Bottom of the lowest band, from local energies, in a tetragonal lattice with space group P4₂/mnm

A particle in the infinite continuum has H = −∇² + V, where

V = −4 C₁ − 2.5 C₂
C₁ = sin x sin y cos z
C₂ = sin 2x sin y + sin x sin 2y

The coordinates are the phases bᵢ·r of the cell's reciprocal basis, so ∇² = ∂x² + ∂y² + 1.5∂z², with energies in units of ħ²b₁²/2m. Reciprocal vectors G = (h, j, l) have integer entries, and |G|² = h² + j² + 1.5l². Bound the least energy E₀, which is measured from V's mean.

Bounds are rounded outwards (lower ones down, upper ones up). Percentages come from the printed numbers.

Term by term V ≥ −(4×1 + 2.5×2) = −9, and subdividing the cell proves V ≥ v = −6.79. To improve on E₀ ≥ −6.79, write H = (∇ + ∇S)†·(∇ + ∇S) + ε, with S real and periodic. Here ε = V + ∇²S − |∇S|² is the local energy of exp(−S). The first term is nonnegative and annihilates exp(−S), so min ε ≤ E₀ ≤ max ε (Barta).

Build S from C₁ and C₂. Each symmetrized wave C below has −∇²C = tC, so its coefficient in ∇Cᵢ·∇Cⱼ is that in CᵢCⱼ times (tᵢ + tⱼ − t)/2.

wave | t | size at most
C₁ | 3.5 | 1
C₂ | 5 | 2
C₃ = cos x cos y | 2 | 1
C₄ = cos x cos z + cos y cos z | 2.5 | 2
C₅ = cos 2x + cos 2y | 4 | 2
C₆ = cos 2z | 6 | 1
C₇ = cos 2x cos y cos z + cos x cos 2y cos z | 6.5 | 2
C₈ = cos 2x cos 2y | 8 | 1
C₉ = cos 3x cos y + cos x cos 3y | 10 | 2
C₁₀ = cos 2x cos 2z + cos 2y cos 2z | 10 | 2
C₁₁ = cos 3x cos z + cos 3y cos z | 10.5 | 2
C₁₂ = cos 2x cos 2y cos 2z | 14 | 1
C₁₃ = cos 3x cos 2y cos z + cos 2x cos 3y cos z | 14.5 | 2
C₁₄ = cos 4x + cos 4y | 16 | 2
C₁₅ = cos 3x cos 3y | 18 | 1
C₁₆ = cos 4x cos 2y + cos 2x cos 4y | 20 | 2

C₁² = 1/8 − (1/8) C₅ + (1/8) C₆ + (1/8) C₈ − (1/8) C₁₀ + (1/8) C₁₂, so |∇C₁|² = 7/16 − (3/16) C₅ + (1/16) C₆ − (1/16) C₈ + (3/16) C₁₀ − (7/16) C₁₂
C₁C₂ = (1/4) C₄ − (1/4) C₇ − (1/4) C₁₁ + (1/4) C₁₃, so ∇C₁·∇C₂ = (3/4) C₄ − (1/4) C₇ + (1/4) C₁₁ − (3/4) C₁₃
C₂² = 1/2 + (1/2) C₃ − (1/4) C₅ − (1/2) C₉ − (1/4) C₁₄ + (1/2) C₁₅ + (1/4) C₁₆, so |∇C₂|² = 5/2 + 2 C₃ − (3/4) C₅ + (3/4) C₁₄ − 2 C₁₅ − (5/4) C₁₆

For S = s₁C₁ + s₂C₂, ε has mean −0.4375 s₁² − 2.5 s₂², and its terms include C₁ times −4 − 3.5 s₁ and C₂ times −2.5 − 5 s₂.

The coefficients −8/7 and −0.5 would make ∇²S cancel V. Tuned for a term-by-term estimate, S = −0.2 C₁ − 0.35 C₂ gives
ε = −0.32375 − 3.3 C₁ − 0.75 C₂ − 0.245 C₃ − 0.105 C₄ + 0.099375 C₅ − 0.0025 C₆ + 0.035 C₇ + 0.0025 C₈ − 0.0075 C₁₀ − 0.035 C₁₁ + 0.0175 C₁₂ + 0.105 C₁₃ − 0.091875 C₁₄ + 0.245 C₁₅ + 0.153125 C₁₆.
The waves add up to at most 6.577 in size, so E₀ ≥ −6.91, which is no better than v.

Tuned for the true minimum, S = −0.63 C₁ − 0.35 C₂ gives
ε = −0.47989375 − 1.795 C₁ − 0.75 C₂ − 0.245 C₃ − 0.33075 C₄ + 0.16629375 C₅ − 0.02480625 C₆ + 0.11025 C₇ + 0.02480625 C₈ − 0.07441875 C₁₀ − 0.11025 C₁₁ + 0.17364375 C₁₂ + 0.33075 C₁₃ − 0.091875 C₁₄ + 0.245 C₁₅ + 0.153125 C₁₆.
At (π/2, π/2, 0), ε ≈ −2.78, and subdivision proves −2.83 ≤ ε ≤ 2.6 everywhere.

Since min ε is concave in S, it can be maximized numerically, and then proved by subdivision. The listed waves join S in order of their terms' sizes in the last ε above. The shortfall is measured from the upper end of −1.441 ≤ E₀ ≤ −1.440, which Ritz's method and a Schur complement give in 657 fully symmetric functions (the ground state is positive, so it has that symmetry).

waves in S | rounded coefficients of C₁, C₂ | E₀ ≥ | relative shortfall | time
C₁ and C₂ | −0.63, −0.34 | −2.83 | 97% | 88 ms
+ C₄, C₁₃ | −0.85, −0.36 | −2.47 | 72% | 0.4 s
+ C₃, C₅, C₁₆ | −0.88, −0.40 | −1.99 | 38% | 5.8 s
+ C₇, C₁₁, C₁₂, C₁₄, C₁₅ | −0.89, −0.42 | −1.79 | 24% | 0.9 s
+ C₆, C₈, C₉, C₁₀ | −0.92, −0.40 | −1.78 | 24% | 0.99 s
+ 16 more from the previous row's ε | −1.1, −0.43 | −1.58 | 9.7% | 1.8 s

The dual of the first row minimizes the energy over densities subject only to the uncertainty relation ⟨−∇²⟩ ≥ (49/16) ⟨C₁⟩²/⟨7/16 − (3/16) C₅ + (1/16) C₆ − (1/16) C₈ + (3/16) C₁₀ − (7/16) C₁₂⟩ and those for other mixtures of C₁ and C₂. These means are uncertified:

mean of | relaxed density | ground state
C₁ | 0.47 | 0.37
C₂ | 0.89 | 0.62
−∇² | 1.3 | 1.6

Second-order perturbation theory gives −4²×(1/8)/3.5 − 2.5²×(1/2)/5 ≈ −1.196, which is provably too high, by about 17% of |E₀|.